Proving the ground-state spin of a seven-site cluster with 10 bonds as the repulsion varies

The seven sites have one orbital each, and the 10 bonds are 1–2–…–7, 1–6, 1–7, 4–7 and 5–7. The Hamiltonian is H = −t Σ hᵢⱼ + U Σ nᵢ↑nᵢ↓, where hᵢⱼ = Σσ (c†ᵢσ cⱼσ + h.c.) hops along a bond. Here t = 1, so energies are in units of t.

E(S) is the finite model's lowest energy with four electrons and total spin S. Which spin is lowest at each point of 0.5 ≤ U ≤ 2?

Lower bounds are rounded down, intervals where the spin is proved are rounded inwards, and those that contain a crossing outwards. Percentages come from the printed intervals.

The one-electron levels are −3.066, −1.222, −1, 0.652, 1, 1.636 and 2, so four free electrons close a shell below a gap of 0.222. Values on a grid prove nothing in between, but each E is a minimum of functions linear in U, and so is concave. It therefore lies above the chord through any two lower bounds, between their points, and below the straight line ⟨H(U)⟩ of any one trial state, whose slope is that state's number of doubly occupied sites. The lower bounds below come from verified Cholesky factorizations (the numbers of multiplets are 196 for S = 0 and 210 for S = 1; 0.1 s in all), and the lines from the lowest state at each point, rounded upwards.

U | E(0) ≥ | line above E(0) | E(1) ≥ | line above E(1) | other spins ≥
0.5 | −8.2773 | −8.5552 + 0.5559U | −8.1707 | −8.3462 + 0.3514U | −4.6365
1.1 | −7.9723 | −8.4826 + 0.4641U | −7.9719 | −8.3149 + 0.312U | −4.6365
1.2 | −7.9266 | −8.4671 + 0.4505U | −7.9410 | −8.3078 + 0.3058U | −4.6365
2 | −7.6048 | −8.3219 + 0.3587U | −7.7150 | −8.2355 + 0.2604U | −4.6365

The lines above E(1) from U = 1.2 and 2 meet at U ≈ 1.5925, at a height of −7.8208. The nearest rival chord, under E(0), is at −7.7687 there and clears both ends too, so S = 1 on that whole interval. The points were chosen one at a time, each near the middle of a long stretch that was still open. Using every interval's chords and the lines from its two ends, they decide this much:

point added | proved | share of the range left open
0.5 and 2 | S = 0 on (0.5, 0.92); S = 1 on (1.42, 2) | 33%
1.2 | S = 0 on (0.5, 1.08); S = 1 on (1.13, 2) | 3.3%
1.1 | S = 0 on (0.5, 1.1012); S = 1 on (1.1042, 2) | 0.20%

The singlet and the triplet cross somewhere in 1.1012 ≤ U ≤ 1.1042. At U = 1.1 their lines' slopes are 0.4641 and 0.312, so raising U favours the triplet.